Stability against breakup of charges (−3, +4, +3, −3) of masses (3, 2, 1, 1)

Four point charges move in continuous three-dimensional space, with H = Σ pᵢ²/2mᵢ + Σᵢ<ⱼ qᵢqⱼ/rᵢⱼ and ħ = 1. Particles 1 to 4 have charges −3, +4, +3, −3 and masses 3, 2, 1, 1. E is the bottom of the spectrum, at zero total momentum. Labels such as 12 name groups of particles. Is there a bound state, and by how much?

All bounds are rounded outwards (lower ones down, upper ones up). Percentages come from the printed numbers and, except the first trial function's, are rounded down.

By the HVZ theorem the continuum starts at the lowest breakup into two fragments. A trial energy proves binding only against lower bounds on those. A fragment with no attraction counts as 0, and a pair with attraction −g/r and ν = 1/mᵢ + 1/mⱼ has −g²/(2ν). Triples are bounded below by a verified local energy (Barta) or by their pairs. Upper bounds come from Gaussians or from their own breakups. Rounded outwards:
12: g = 12, ν = 5/6, energy −86.4
13: g = 9, ν = 4/3, energy −30.375
24: g = 12, ν = 1.5, energy −48
34: g = 9, ν = 2, energy −20.25
123: [−86.4973, −86.4000], not shown to be below its pair 12
124: [−91.5764, −91.3597], at least 5.7% below its pair 12
134: [−30.4237, −30.3750], not shown to be below its pair 13
234: [−48.0768, −48.0000], not shown to be below its pair 24

The breakups are:
fragments | their charges | energy
12 + 34 | +1, 0 | −106.65
124 + 3 | −2, +3 | [−91.5764, −91.3597]
123 + 4 | +4, −3 | [−86.4973, −86.4000]
13 + 24 | 0, +1 | −78.375
234 + 1 | +4, −3 | [−48.0768, −48.0000]
134 + 2 | −3, +4 | [−30.4237, −30.3750]
14 + 23 | −6, +7 | 0
The lowest is 12 + 34.

A first trial function is exp(−Σ aᵢⱼrᵢⱼ²), with a₁₂ = 59, a₁₃ = 0.087, a₂₄ = 0.12, a₃₄ = 5.7 and the rest zero. Its kinetic energy is (3/2)Σaν ≈ (3/2)(59 × 5/6 + 0.087 × 4/3 + 0.12 × 1.5 + 5.7 × 2) ≈ 91.3. Each ⟨1/r⟩ is √(8/(πΩ)), where Ω is the pair's resistance in a network of conductances aᵢⱼ: Ω₁₂ = 0.01693, Ω₁₃ = 4.895, Ω₁₄ = 4.867, Ω₂₃ = 4.892, Ω₂₄ = 4.865, Ω₃₄ = 0.1739. The potential energy is −12 × 12.26 − 9 × 0.7213 + 9 × 0.7233 + 12 × 0.7215 − 12 × 0.7235 − 9 × 3.827 ≈ −181.6. The total, about −90.3, is 15% short of −106.6500.

Sums of such Gaussians, with every aᵢⱼ locally optimized as a random search adds terms, under a growing cap on their widths, give in ball arithmetic the upper bounds U. Margins are relative, and rounded down.
Gaussians | U | margin below −106.6500 | seconds
1 | −90.48 | −15.2% | 0.08
3 | −103.32 | −3.13% | 0.3
8 | −106.34 | −0.291% | 0.8
20 | −106.6332 | −0.0158% | 1.7
60 | −106.6478 | −0.00207% | 3.8
200 | −106.6537 | 0.00346% | 12

U first passes −106.6500 with 200 Gaussians. The system is bound, by at least 0.00370. A separate splitting of H into triples gives E ≥ −111.94, so the binding energy is at most 5.29.

In the last trial state (⟨1/r⟩ is rounded so as to raise the energy, and ⟨r⟩ is uncertified):
pairs | qᵢqⱼ | ⟨1/r⟩ | ⟨r⟩ | ⟨r⟩ of the pair alone
12 | −12 | 14.364 | 0.105 | 0.104
13 | −9 | 0.59864 | 4.41 | 0.222
14 | +9 | 0.64397 | 4.40 | –
23 | +12 | 0.58510 | 4.41 | –
24 | −12 | 0.67506 | 4.40 | 0.188
34 | −9 | 4.4740 | 0.336 | 0.333